Is there a gap in a qutrit chain with the moves 01 ↔ 10 and 02 ↔ 20?

Each site of an infinite chain has the states |0⟩, |1⟩, |2⟩, and H = Σhᵢ, where hᵢ acts on 2 consecutive sites as P₁ + P₂ + P₃, with orthogonal projectors on
P₁: 3|01⟩ + |10⟩
P₂: 3|02⟩ − |20⟩
P₃: the span of |11⟩, |12⟩, |22⟩
Bound Δ, the infimum of the positive spectrum over all finite defects and domain walls between zero-energy states.

All bounds are rounded outwards (lower ones down, upper ones up). The percentage after “at least” comes from the printed bounds, and is rounded down.

The moves conserve the counts N(1) and N(2). Up to period 3, the repeating pattern on which no term acts is 0.

Upper bounds. H maps a finite defect in such patterns only to other shapes and positions of it, and any positive level among these is at least Δ (z is the Bloch phase per step, tried at ±1). A search of hundreds of defects for low levels gave this example:
- …000 1 000… only hops, in steps of 1. On it 10H = 10 + 3z + 3z⁻¹. At z = −1 this is 2/5.

On 3 sites, h₁+h₂ splits the strings on which it acts into connected classes:
001 010 100 (and 2 more with this spectrum): [[9,3,0], [3,10,3], [0,3,1]]/10, eigenvalues 0, 7/10, 13/10
011 101 110 (and 2 more with this spectrum): [[19,3,0], [3,10,3], [0,3,11]]/10, eigenvalues 7/10, 13/10, 2
111 (and 3 more with this spectrum): 2
121 (and 3 more with this spectrum): 1

Lower bounds. Let εₘ be the least nonzero level of m consecutive terms with open ends. Terms more than 1 apart commute, so their products are ≥ 0, and ‖h‖ ≤ 1. Squaring the block and adding its translates, as Knabe did, then gives Δ ≥ (mεₘ − 1)/(m − 1). A semidefinite program also finds a γ for which H² − γH splits into positive m-term pieces and positive distant products, so Δ ≥ γ.
m | largest matrix | εₘ ≥ | in the class of | Knabe | unknowns in the program | γ | seconds
2 | 3 | 7/10 | 001 | 2/5 | 5 | 0.400000 | 0.04
3 | 6 | 0.5757 | 0001 | 0.363 | – | not run | 0.01
4 | 10 | 0.5145 | 00001 | 0.352 | – | not run | 0.02
5 | 20 | 0.4803 | 000001 | 0.350 | – | not run | 0.05
6 | 35 | 0.4594 | 0000001 | 0.351 | – | not run | 0.1
7 | 70 | 0.4456 | 00000001 | 0.3532 | – | not run | 0.3

A short certificate, checked exactly, is M = {h₁,h₂} + ΣᵢΣ_P aᵢ(P) Pᵢ ≥ 0, where h = ΣP:
projector | a₁, a₂ | 1 − Σa
P₁, P₂ | 3/10, 3/10 | 2/5
P₃ | 1/2, 1/10 | 2/5
The anticommutators have total weight 1 at distance 1, as in H², and farther terms commute and have products ≥ 0. So the translates of M add up to at most H² − (2/5)H, and Δ ≥ 2/5. On each class of connected states on which a term acts, M is
001 010 100 (and 2 more with this spectrum): [[27,36,9], [36,48,12], [9,12,3]]/100, eigenvalues 0 (×2), 39/50
011 101 110 (and 2 more with this spectrum): [[217,66,9], [66,48,42], [9,42,73]]/100, characteristic polynomial 1250x³ − 4225x² + 2945x − 132, eigenvalues 0.0481, 0.905, 2.43
111 (and 3 more with this spectrum): 13/5
121 (and 1 more with this spectrum): 1/2
211 (and 1 more with this spectrum): 1/10

The certificate meets the defect's level, so Δ = 2/5 exactly. The level ε₇ exceeds Δ by at least 11%.